A quantum dot of 14 unit cubes in three layers

Layer 1:
· · · ·
· A B C
D E F ·

Layer 2:
· G · ·
H I J K
· L M ·

Layer 3:
· · · ·
· · · ·
· N · ·

Layers are stacked along z, with x to the right and y up the page. Bound the lowest eigenvalue λ of the continuum −∇² in the union of A to N, with ψ = 0 on its surface. How is the kinetic energy shared between the directions?

Bounds, including the ranges in percent, are rounded outwards (lower ones down, upper ones up). Gaps and those ranges come from the printed bounds.

Enlarging the dot lowers λ, so the enclosing 4×3×3 box gives λ ≥ π²(1/16 + 1/9 + 1/9) ≥ 2.810. The ball of the same volume 14, with a radius just under 1.4952, lies lower too (Faber–Krahn), so λ ≥ π²/1.4952² ≥ 4.414. Along a wall-to-wall chord of length ℓ, the kinetic energy is at least π²/ℓ² per unit probability. Summed over the axis-parallel chords through a point, 1/ℓ² is 1/16 + 1/9 + 1/4 = 61/144 in I; 1/9 + 1/9 + 1/4 = 17/36 in E and L; 1/16 + 1/4 + 1/4 = 9/16 in J; 1/9 + 1/4 + 1/4 = 11/18 in A, B and F; 1/4 + 1/4 + 1/4 = 3/4 in M; 1/16 + 1/4 + 1 = 21/16 in K; and no less in C, D, G, H and N. So λ ≥ 61π²/144 ≥ 4.180.

A plane section, which costs at least its own lowest level (certified separately), can replace two of the chords. Each cube then pays for its section and for the chord normal to it.

normal | sections and their lower bounds | a cheapest cube | λ ≥
x | AEGILN 4.47; BFJM 4.93; CK 12.33; D, H 19.73 | I: 4.47 + π²/16 | 5.08
y | ABCHIJK 3.49; DEFLMN 4.47; G 19.73 | I: 3.49 + π²/9 | 4.58
z | GHIJKLM 4.14; ABCDEF 4.49; N 19.73 | L: 4.14 + π²/9 | 5.23

The inscribed 2×2×2 box ABEFIJLM gives λ ≤ 3π²/4 ≤ 7.403. A better trial state mixes the normalized ground states of four boxes, each extended by zero: u₁ on ABEFIJLM (2×2×2, level 7.403), u₂ on ABCIJK (3×1×2, level 13.44), u₃ on DEF (3×1×1, level 20.84) and u₄ on GIL (1×3×1, level 20.84). Where they overlap, (∫uᵢuⱼ, ∫∇uᵢ·∇uⱼ) is (0.486, 2.94) for u₁u₂; (0.291, 1.77) for u₁u₃ and u₁u₄; (0.153, 0.718) for u₂u₄. These are rounded to the safe side, and ψ = 20u₁ + 2u₂ + u₃ + u₄ has ∫ψ² ≥ 468.772 and ∫|∇ψ|² ≤ 3436.312, so λ ≤ 7.331.

Hersch's method gives each shared face its own number p, and adds p∫ψ² over that face to the energy on one side and −p∫ψ² on the other, which changes nothing in total. Each cube then separates into intervals with these Robin coefficients at their ends (∞ at walls), and λ is at least the lowest cube's level. The table gives each interval's two coefficients and its ground state, with rounded constants and coordinates measured within the cube, and adds up the exact levels, each rounded down.

cube | x ends: ground state | y | z | level ≥
A | (∞, 0.1): sin(1.63x) | (−0.1, ∞): sin(1.50(1−y)) | (∞, −0.4): sin(1.26z) | 2.66 + 2.26 + 1.59 = 6.51
B | (−0.1, 2.4): sin(1.06(1−x) + 0.42) | (0.4, ∞): sin(1.79(1−y)) | (∞, −0.1): sin(1.50z) | 1.12 + 3.20 + 2.26 = 6.58
C | (−2.4, ∞): sinh(2.36(1−x)) | (∞, ∞): sin(πy) | (∞, 0): sin(πz/2) | −5.56 + 9.86 + 2.46 = 6.76
D | (∞, −3.6): sinh(3.59x) | (∞, ∞): sin(πy) | (∞, ∞): sin(πz) | −12.93 + 9.86 + 9.86 = 6.79
E | (3.6, −0.2): sin(1.09x + 0.30) | (∞, 0.1): sin(1.63y) | (∞, 0.1): sin(1.63z) | 1.19 + 2.66 + 2.66 = 6.51
F | (0.2, ∞): sin(1.69(1−x)) | (∞, −0.4): sin(1.26y) | (∞, −0.1): sin(1.50z) | 2.85 + 1.59 + 2.26 = 6.70
G | (∞, ∞): sin(πx) | (−3.6, ∞): sinh(3.59(1−y)) | (∞, ∞): sin(πz) | 9.86 − 12.93 + 9.86 = 6.79
H | (∞, −3.6): sinh(3.59x) | (∞, ∞): sin(πy) | (∞, ∞): sin(πz) | −12.93 + 9.86 + 9.86 = 6.79
I | (3.6, 0.2): sin(1.36x + 0.36) | (0, 3.6): cos(1.24y) | (0.4, ∞): sin(1.79(1−z)) | 1.84 + 1.53 + 3.20 = 6.57
J | (−0.2, 2.4): sin(0.982(1−x) + 0.39) | (0.3, ∞): sin(1.74(1−y)) | (0.1, ∞): sin(1.63(1−z)) | 0.96 + 3.03 + 2.66 = 6.65
K | (−2.4, ∞): sinh(2.36(1−x)) | (∞, ∞): sin(πy) | (0, ∞): cos(πz/2) | −5.56 + 9.86 + 2.46 = 6.76
L | (∞, 0.2): sin(1.69x) | (∞, 0): sin(πy/2) | (−0.1, 3.6): sin(1.17(1−z) + 0.31) | 2.85 + 2.46 + 1.37 = 6.68
M | (−0.2, ∞): sin(1.43(1−x)) | (∞, −0.3): sin(1.35y) | (0.1, ∞): sin(1.63(1−z)) | 2.05 + 1.82 + 2.66 = 6.53
N | (∞, ∞): sin(πx) | (∞, ∞): sin(πy) | (−3.6, ∞): sinh(3.59(1−z)) | 9.86 + 9.86 − 12.93 = 6.79

Hence λ ≥ 6.51, set by A and E, which beats the planes' 5.23. Subdividing tightens this. Each row below uses the optimal p on its grid for the lower bound, and Rayleigh–Ritz with piecewise triquadratic functions for the upper one. Graded parts grow as 1:3:5 from both ends.

parts per side | numbers p | functions | lower | upper | gap/upper | time
1 | 19 | 41 | 6.61 | 7.07 | 6.5% | 10 ms
2 equal | 244 | 571 | 6.71 | 6.97 | 3.7% | 50 ms
4 equal | 2320 | 5783 | 6.81 | 6.94 | 1.9% | 0.8 s
4 graded | 2320 | 5783 | 6.851 | 6.929 | 1.1% | 0.7 s
6 graded | 8244 | 21011 | 6.884 | 6.924 | 0.58% | 5.8 s

Let T be the ground state's kinetic energy along one axis. Multiplying that term by t is the same as dividing lengths along the axis by √t, and the new level is at most 6.924 + (t − 1)T.

axis | t | lower | upper | hence
x | 0.64 | 6.134 | 6.194 | T ≤ 2.20
x | 1.44 | 7.66 | 7.77 | T ≥ 1.67
y | 0.64 | 5.926 | 6.000 | T ≤ 2.78
y | 1.44 | 7.927 | 8.013 | T ≥ 2.27
z | 0.64 | 5.966 | 6.042 | T ≤ 2.67
z | 1.44 | 7.909 | 7.991 | T ≥ 2.23

With 6.884 ≤ λ ≤ 6.924, T is 24% to 32% of λ along x (the best trial state has 28.5%), 32% to 41% of λ along y (the best trial state has 36.3%) and 32% to 39% of λ along z (the best trial state has 35.2%).